Barta's bound for the XXZ model on a polyhedron of 12 triangles and 8 quadrilaterals

For 16 spins 1/2, H = Σ (−SᵢˣSⱼˣ − SᵢʸSⱼʸ + 2 SᵢᶻSⱼᶻ) over 34 bonds: the path 1–2–…–16, 1–3, 1–4, 1–6, 2–8, 2–10, 3–11, 4–12, 5–7, 5–12, 5–15, 6–8, 7–16, 8–10, 9–14, 9–16, 10–13, 11–13, 12–15, 14–16. Bound the lowest energy E with total Sᶻ = 0, and the step from E to the lowest energy with Sᶻ = 1.

Bounds are rounded outwards (lower ones down, upper ones up) unless marked “about”, and the stars' minima are rounded down. Errors and the step's range come from the printed bounds.

Every exchange element is −1/2, though the graph has odd loops, so E ≥ min Hψ/ψ for any ψ > 0 on the 12,870 configurations with 8 spins down. If a counts antiparallel bonds, ψ = 1 has Hψ/ψ = 17 − 1.5a. As a is at most 28 and averages 34×2×8×8/(16×15) = 272/15, −25 ≤ E ≤ −10.200.

Take ψ = tᵃ with t = 1.34. Exchanging an antiparallel bond's spins adds −½t^(the change in a) to the diagonal energy. The worst configuration at each a:
a | configurations | down spins of the worst | Hψ/ψ
28 | 2 | {2,4,6,7,9,11,13,15} | −11 − ½(4t⁻² + 8t⁻³ + 8t⁻⁴ + 8t⁻⁵) ≥ −15.943
26 | 8 | {1,3,5,7,8,10,12,14} | −9 − ½(t² + 2t⁻¹ + 3t⁻² + 10t⁻³ + 8t⁻⁴ + 2t⁻⁵) ≥ −15.030
25 | 32 | {1,3,5,7,9,10,12,14} | −8 − ½(t + 1 + 3t⁻¹ + 10t⁻² + 7t⁻³ + 2t⁻⁴ + t⁻⁵) ≥ −14.955
24 | 100 | {1,3,5,7,9,10,13,15} | −7 − ½(2 + 8t⁻¹ + 14t⁻²) ≥ −14.884
23 | 320 | {1,3,5,6,9,10,12,14} | −6 − ½(2t² + 3t + 2 + t⁻¹ + 6t⁻² + 7t⁻³ + t⁻⁴ + t⁻⁵) ≥ −14.575
22 | 704 | {1,3,5,8,9,10,12,15} | −5 − ½(4t² + 4t + 4t⁻¹ + 2t⁻² + 4t⁻³ + 4t⁻⁴) ≥ −14.773
21 | 1184 | {2,4,5,6,9,10,12,14} | −4 − ½(t³ + 2t² + 3t + 4 + 4t⁻¹ + 5t⁻² + 2t⁻³) ≥ −14.310
20 | 1808 | {2,5,6,7,9,11,12,13} | −3 − ½(4t³ + 4t² + 4t⁻¹ + 4t⁻² + 4t⁻⁵) ≥ −14.473
19 | 1856 | {2,4,5,8,9,10,11,15} | −2 − ½(t⁵ + 2t³ + 3t² + 2t + 5 + 3t⁻² + 3t⁻³) ≥ −14.559
18 | 1844 | {2,4,5,8,9,10,12,14} | −1 − ½(t⁴ + 3t³ + 4t² + 4t + 1 + 3t⁻¹ + 2t⁻²) ≥ −14.669
17 | 1696 | {1,3,5,6,7,11,13,14} | −½(t⁵ + 3t³ + 4t² + 3t + 5 + t⁻¹) ≥ −14.244
16 | 1262 | {2,4,5,8,9,10,12,15} | 1 − ½(8t³ + 8t²) ≥ −15.807
15 | 896 | {4…8,10,11,13} | 2 − ½(t⁶ + t⁵ + 2t⁴ + 4t³ + t² + 3 + 2t⁻¹ + t⁻³) ≥ −14.444
14 | 552 | {5…12} | 3 − ½(t⁶ + t⁵ + 3t⁴ + 3t³ + t² + 3t + 1 + t⁻¹) ≥ −14.282
13 | 288 | {2,5,6,7,8,10,11,13} | 4 − ½(t⁶ + 2t⁵ + 2t⁴ + 2t³ + 3t² + 2t + 1) ≥ −13.379
12 | 206 | {5,6,7,8,10,11,12,13} | 5 − ½(4t⁶ + 8t³) ≥ −16.204
11 | 64 | {1,2,4…8,10} | 6 − ½(t⁶ + 2t⁵ + t⁴ + 3t³ + 2t² + t + 1) ≥ −9.402
10 | 44 | {1,2,3,6,8,9,10,11} | 7 − ½(4t⁵ + 4t⁴ + 2t²) ≥ −9.885
8 | 4 | {1…8} | 9 − ½(2t⁶ + 4t⁵ + 2t⁴) ≥ −8.655
So E ≥ −16.204. Raising t worsens the row a = 12, and lowering it a = 28. Numerically, those values of a hold 0.0016% and 15% of the true state's weight.

For comparison, a star of d bonds with Sᶻ = m has its lowest level at −Δ/4 − ½√((d+1)²/4 + (Δ² − 1)m²) if |m| ≤ (d − 1)/2, where Δ = 2 is the zz coupling. Its polarized states, at Δd/4, lie higher. H is half the sum of the stars of 4 and 5 bonds around every site, with the minima −0.5 − ½√(2.5² + 3×1.5²) and −0.5 − ½√(3² + 3×2²), so E ≥ ½(−12×2.303 − 4×2.792) = −19.402.

The eigenvector certifies −13.89585 ≤ E ≤ −13.89584. Barta's and Rayleigh's bounds, each optimized, with parameters counted after symmetry and errors relative to that upper end:
  tᵃ (1 parameter): −15.982 (15%) and −13.676 (1.6%)
  a factor per bond (7 parameters, 0.1 s): −15.236 (9.6%) and −13.707 (1.4%)
  + pairs at distance 2 (17 parameters, 0.2 s): −14.931 (7.4%) and −13.786 (0.79%)
  + all pairs (22 parameters, 0.3 s): −14.669 (5.6%) and −13.810 (0.62%)
Rayleigh's best t is about 1.504, and at its unrounded value Barta's bound is about −31.8.

With 7 spins down, such functions give [−13.918, −13.145]. So by them alone the step lies between −13.918 + 13.81 = −0.108 and −13.145 + 14.669 = 1.524, which doesn't even show its sign. That sector's eigenvector certifies [−13.18673, −13.18672], and the two eigenvectors narrow the difference to [0.70911, 0.70913].